Anticommuting sets for a compass model in a field on a square with a triangular roof

Each site has a spin ½ with Pauli matrices X, Y, Z, and a string is a product of these. Enclose the lowest eigenvalue E₀ of
  (a) H = −Y₁Y₂ − Z₁Z₄ − X₁X₅ − Z₂Z₃ − X₂X₅ − X₃X₄ − Z₁ − Z₂ − Z₃ − Z₄ − Z₅
  (b) H = −3Z₁Z₂ − 3Y₁Y₄ − 3X₁X₅ − 3X₂X₃ − 3Z₂Z₅ − 3Z₃Z₄ − Y₁ − Y₂ − Y₃ − Y₄ − Y₅

Bounds are rounded outwards (lower ones down, upper ones up). Percentages come from the rounded numbers as printed.

(a) Giving each term its own lowest eigenvalue, E₀ ≥ −11. These terms anticommute:
  Y₁Y₂ with Z₁Z₄, X₁X₅, Z₂Z₃, X₂X₅, Z₁, Z₂
  Z₁Z₄ with X₁X₅, X₃X₄
  X₁X₅ with Z₁, Z₅
  Z₂Z₃ with X₂X₅, X₃X₄
  X₂X₅ with Z₂, Z₅
  X₃X₄ with Z₃, Z₄
A sum Σ aP of mutually anticommuting strings squares to Σ a², so it is at least −√(Σ a²). Splitting the terms into such groups,
  −Y₁Y₂ − Z₂Z₃ − X₂X₅ ≥ −√(1 + 1 + 1) = −√3
  −X₃X₄ − Z₄ ≥ −√(1 + 1) = −√2
  −X₁X₅ − Z₅ ≥ −√(1 + 1) = −√2
  −Z₁ − Z₂ − Z₃ − Z₁Z₄ ≥ −4 (term by term)
and E₀ ≥ −4 − 2√2 − √3 ≥ −8.5605.

Putting a = ⟨P⟩ gives Σ⟨P⟩² ≤ 1 on any such set. These inequalities can be added with weights, even where the sets overlap. The weighted sets
  2 × {X₃X₄, Z₃}
  2 × {X₃X₄, Z₄}
  2 × {Y₁Y₂, Z₁Z₄, X₁X₅}
  2 × {Y₁Y₂, X₁X₅, Z₁}
  2 × {Y₁Y₂, Z₂Z₃, X₂X₅}
  2 × {Y₁Y₂, X₂X₅, Z₂}
  1 × {X₁X₅, Z₅}
  1 × {X₂X₅, Z₅}
add up to 8⟨Y₁Y₂⟩² + 2⟨Z₁Z₄⟩² + 5⟨X₁X₅⟩² + 2⟨Z₂Z₃⟩² + 5⟨X₂X₅⟩² + 4⟨X₃X₄⟩² + 2⟨Z₁⟩² + 2⟨Z₂⟩² + 2⟨Z₃⟩² + 2⟨Z₄⟩² + 2⟨Z₅⟩² ≤ 14. By Cauchy–Schwarz, with each squared coupling divided by its coefficient in that sum,
  ⟨H⟩² ≤ 14·(1/8 + 1/2 + 1/5 + 1/2 + 1/5 + 1/4 + 1/2 + 1/2 + 1/2 + 1/2 + 1/2) = 1197/20,
so E₀ ≥ −7.7363.

For an upper bound, take these blocks side by side (unnormalized, with Z = 1 on ↑):
  7|↑↑↑⟩ + |↑↓↓⟩ + |↓↑↓⟩ − |↓↓↑⟩ on sites 1, 2 and 5, with ⟨Z₁⟩ = ⟨Z₂⟩ = ⟨Z₅⟩ = 12/13, ⟨X₁X₅⟩ = ⟨X₂X₅⟩ = 3/13, ⟨Y₁Y₂⟩ = 4/13
  7|↑↑⟩ + |↓↓⟩ on sites 3 and 4, with ⟨Z₃⟩ = ⟨Z₄⟩ = 24/25, ⟨X₃X₄⟩ = 7/25
A term's mean is the product of its parts' means in the blocks. This gives ⟨H⟩ = −4/13 − (12/13)·(24/25) − 3/13 − (12/13)·(24/25) − 3/13 − 7/25 − 12/13 − 12/13 − 24/25 − 24/25 − 12/13 = −2441/325 ≤ −7.5107.

Hence −7.7363 ≤ E₀ ≤ −7.5107, a gap of 3.0% of the trial energy's depth below the spectrum's mean (at 0). Numerically (uncertified) E₀ ≈ −7.5474, so the lower bound has 84% of the slack. In the numerical ground state the sets have Σ⟨P⟩² ≈ 1.00, 1.00, 0.95, 1.00, 0.95, 1.00, 0.88, 0.88. Equality in the bound would need, among other things, ⟨X₃X₄⟩ ≈ 0.45, ⟨X₁X₅⟩ ≈ 0.36 and ⟨X₂X₅⟩ ≈ 0.36, where that state has 0.25, 0.30 and 0.30.

(b) Term by term, E₀ ≥ −23. These terms anticommute:
  Z₁Z₂ with Y₁Y₄, X₁X₅, X₂X₃, Y₁, Y₂
  Y₁Y₄ with X₁X₅, Z₃Z₄
  X₁X₅ with Z₂Z₅, Y₁, Y₅
  X₂X₃ with Z₂Z₅, Z₃Z₄, Y₂, Y₃
  Z₂Z₅ with Y₂, Y₅
  Z₃Z₄ with Y₃, Y₄
Grouping the terms,
  −3Z₁Z₂ − 3Y₁Y₄ − 3X₁X₅ ≥ −√(9 + 9 + 9) = −3√3
  −3X₂X₃ − Y₃ − 3Z₃Z₄ ≥ −√(9 + 1 + 9) = −√19
  −3Z₂Z₅ − Y₅ ≥ −√(9 + 1) = −√10
  −Y₁ − Y₂ − Y₄ ≥ −3 (term by term)
and E₀ ≥ −3 − 3√3 − √10 − √19 ≥ −15.7174.

The weighted sets
  2 × {X₂X₃, Z₃Z₄, Y₃}
  1 × {Z₃Z₄, Y₄}
  3 × {Z₁Z₂, Y₁Y₄, X₁X₅}
  1 × {Z₁Z₂, X₁X₅, Y₁}
  2 × {X₂X₃, Z₂Z₅, Y₂}
  1 × {X₁X₅, Z₂Z₅, Y₅}
add up to 4⟨Z₁Z₂⟩² + 3⟨Y₁Y₄⟩² + 5⟨X₁X₅⟩² + 4⟨X₂X₃⟩² + 3⟨Z₂Z₅⟩² + 3⟨Z₃Z₄⟩² + ⟨Y₁⟩² + 2⟨Y₂⟩² + 2⟨Y₃⟩² + ⟨Y₄⟩² + ⟨Y₅⟩² ≤ 10. By Cauchy–Schwarz,
  ⟨H⟩² ≤ 10·(9/4 + 9/3 + 9/5 + 9/4 + 9/3 + 9/3 + 1 + 1/2 + 1/2 + 1 + 1) = 193,
so E₀ ≥ −√193 ≥ −13.8925.

For an upper bound, start from the state with Y₁ = Y₂ = Y₃ = Y₄ = Y₅ = 1. With c = cos θ and s = sin θ, U = exp(iθG/2) has U†PU = cP + i·sPG if P anticommutes with G. Apply U in turn for
  G = Z₂X₅, c₁ = 3/5, s₁ = −4/5
  G = Z₁X₂, c₂ = 15/17, s₂ = −8/17
  G = X₂Z₃, c₃ = 4/5, s₃ = 3/5
  G = Z₃X₄, c₄ = 15/17, s₄ = −8/17
Only products of the fixed strings have nonzero means in the starting state, so ⟨Z₁Z₂⟩ = −c₁s₂c₃ = 96/425, ⟨Y₁Y₄⟩ = c₂c₄ = 225/289, ⟨X₁X₅⟩ = s₁s₂ = 32/85, ⟨X₂X₃⟩ = s₃c₄ = 9/17, ⟨Z₂Z₅⟩ = −s₁c₂c₃ = 48/85, ⟨Z₃Z₄⟩ = −s₄ = 8/17, ⟨Y₁⟩ = c₂ = 15/17, ⟨Y₂⟩ = c₁c₂c₃ = 36/85, ⟨Y₃⟩ = c₃c₄ = 12/17, ⟨Y₄⟩ = c₄ = 15/17, ⟨Y₅⟩ = c₁ = 3/5. This gives ⟨H⟩ = −3·(96/425) − 3·(225/289) − 3·(32/85) − 3·(9/17) − 3·(48/85) − 3·(8/17) − 15/17 − 36/85 − 12/17 − 15/17 − 3/5 ≤ −12.3309.

Hence −13.8925 ≤ E₀ ≤ −12.3309, a gap of 13% of the trial energy's depth below the spectrum's mean (at 0). Numerically E₀ ≈ −12.6914, so the lower bound has 77% of the slack. In the ground state the sets have Σ⟨P⟩² ≈ 0.95, 0.92, 0.85, 0.94, 0.73, 0.90. Equality in the bound would need, among other things, ⟨Z₃Z₄⟩ ≈ 0.72, ⟨X₁X₅⟩ ≈ 0.43 and ⟨Z₂Z₅⟩ ≈ 0.72, where that state has 0.53, 0.34 and 0.65.